Two electrons in Li₃⁷⁺, with neighbouring nuclei 0.4 bohr apart

Nuclei of charges 3, 3 and 3 are fixed at the corners of an equilateral triangle of side 0.4 bohr. In atomic units and in the continuum, an electron has h = −∇²/2 − Σ Zₖ/rₖ. Bound the lowest level E of H = h₁ + h₂ + 1/r₁₂.

Final and intermediate bounds are rounded outwards (lower ones down, upper ones up). Gaps come from the printed bounds.

1. The united atom. Sharing the kinetic energy and the repulsion as 1/3, 1/3, 1/3 makes H an average of ions of charge 9. Their bare ground state has ⟨r₁₂⟩ = 35/144, so Bazley's projection gives E ≥ −81 + min(144/35, 243/8) = −2691/35 ≥ −76.89.

2. The two lowest levels e₁ and e₂ of h. With K = (κ² − ∇²)/2, each 1/rₖ is K/κ on e^(−κrₖ) and at most K/(2κ) on its K-orthogonal complement (Coulomb Sturmians). In K's inner product their normalized overlap is S = (1 + κd)e^(−κd) at distance d. So h's nth level is at least −κ²/2 if Σ Zₖ + λₙ ≤ 2κ, where λₙ is the nth largest eigenvalue of SₖₗZₗ.
At κ = 6.75, S is at most 0.2487 (d = 0.4), and λ₁ is at most the largest row sum:
nuclei 1, 2 and 3: 3 + 6·0.2487 ≤ 4.493
As 9 + 4.493 ≤ 2·6.75, e₁ ≥ −6.75²/2 ≥ −22.79.
At κ = 5.47, S, rounded up by less than 0.001, is 0.358, and by interlacing λ₂ is at most the largest absolute row sum after subtracting 0.357 from every S:
nuclei 1, 2 and 3: 3·0.643 + 6·0.001 = 1.935
As 9 + 1.935 ≤ 2·5.47, e₂ ≥ −14.97. Without repulsion, E ≥ −2·22.79 = −45.58.

3. Projecting on the unknown orbital. With Δ = e₂ − e₁, the dipole sum rule limits each coordinate's variance in h's ground state to 1/(2Δ), so ⟨r₁₂⟩ ≤ √(3/Δ) for two electrons in it. Bazley's bound 2e₁ + min(√(Δ/3), Δ) rises with both levels, so their lower bounds may stand in.
E ≥ −2·22.79 + min(√(7.82/3), 7.82) ≥ −43.97.

4. A trial state. Put both electrons in (1 + s)e^(−s) at the centre of charge, with s = 6r. Its kinetic energy is (3/14)·6², its self-repulsion is (5373/12544)·6, and its potential is 6·v(s), with v = 1/s − (1/s + 19/14 + 5s/7 + s²/7)e^(−2s).
Charge 9 at distance 0.4√(1/3): s ≤ 1.3857 and v ≥ 0.51247.
So E ≤ (3/7)·6² − 12·(9·0.51247) + (5373/12544)·6 ≤ −37.34.

Result: −43.97 ≤ E ≤ −37.34. Relative to the trial state's total binding, 37.34, the gaps are 106% (united atom), 22.1% (no repulsion) and 17.8% (sum rule). A Gaussian basis gives e₁ ≈ −20.77 and e₂ ≈ −10.45 (uncertified), with which step 3 would give −39.69.

Second case. Nuclei of charges 3, 3 and 3 are fixed at the corners of an equilateral triangle of side 0.8 bohr.

1. The united atom. As in the last case.

2. The two lowest levels e₁ and e₂ of h.
At κ = 6.14, S is at most 0.0435 (d = 0.8), and λ₁ is at most the largest row sum:
nuclei 1, 2 and 3: 3 + 6·0.0435 = 3.261
As 9 + 3.261 ≤ 2·6.14, e₁ ≥ −6.14²/2 ≥ −18.85.
At κ = 5.93, S, rounded up by less than 0.001, is 0.050, and by interlacing λ₂ is at most the largest absolute row sum after subtracting 0.049 from every S:
nuclei 1, 2 and 3: 3·0.951 + 6·0.001 = 2.859
As 9 + 2.859 ≤ 2·5.93, e₂ ≥ −17.59. Without repulsion, E ≥ −2·18.85 = −37.7.

3. Projecting on the unknown orbital.
E ≥ −2·18.85 + min(√(1.26/3), 1.26) ≥ −37.06.

4. A trial state. Put both electrons in (1 + s)e^(−s) at the centre of charge, with s = 4r. Its kinetic energy is (3/14)·4², its self-repulsion is (5373/12544)·4, and its potential is 4·v(s), with v = 1/s − (1/s + 19/14 + 5s/7 + s²/7)e^(−2s).
Charge 9 at distance 0.8√(1/3): s ≤ 1.8476 and v ≥ 0.44918.
So E ≤ (3/7)·4² − 8·(9·0.44918) + (5373/12544)·4 ≤ −23.77.

Result: −37.06 ≤ E ≤ −23.77. Relative to the trial state's total binding, 23.77, the gaps are 223% (united atom), 58.6% (no repulsion) and 55.9% (sum rule). A Gaussian basis gives e₁ ≈ −13.78 and e₂ ≈ −9.72 (uncertified), with which step 3 would give −26.40.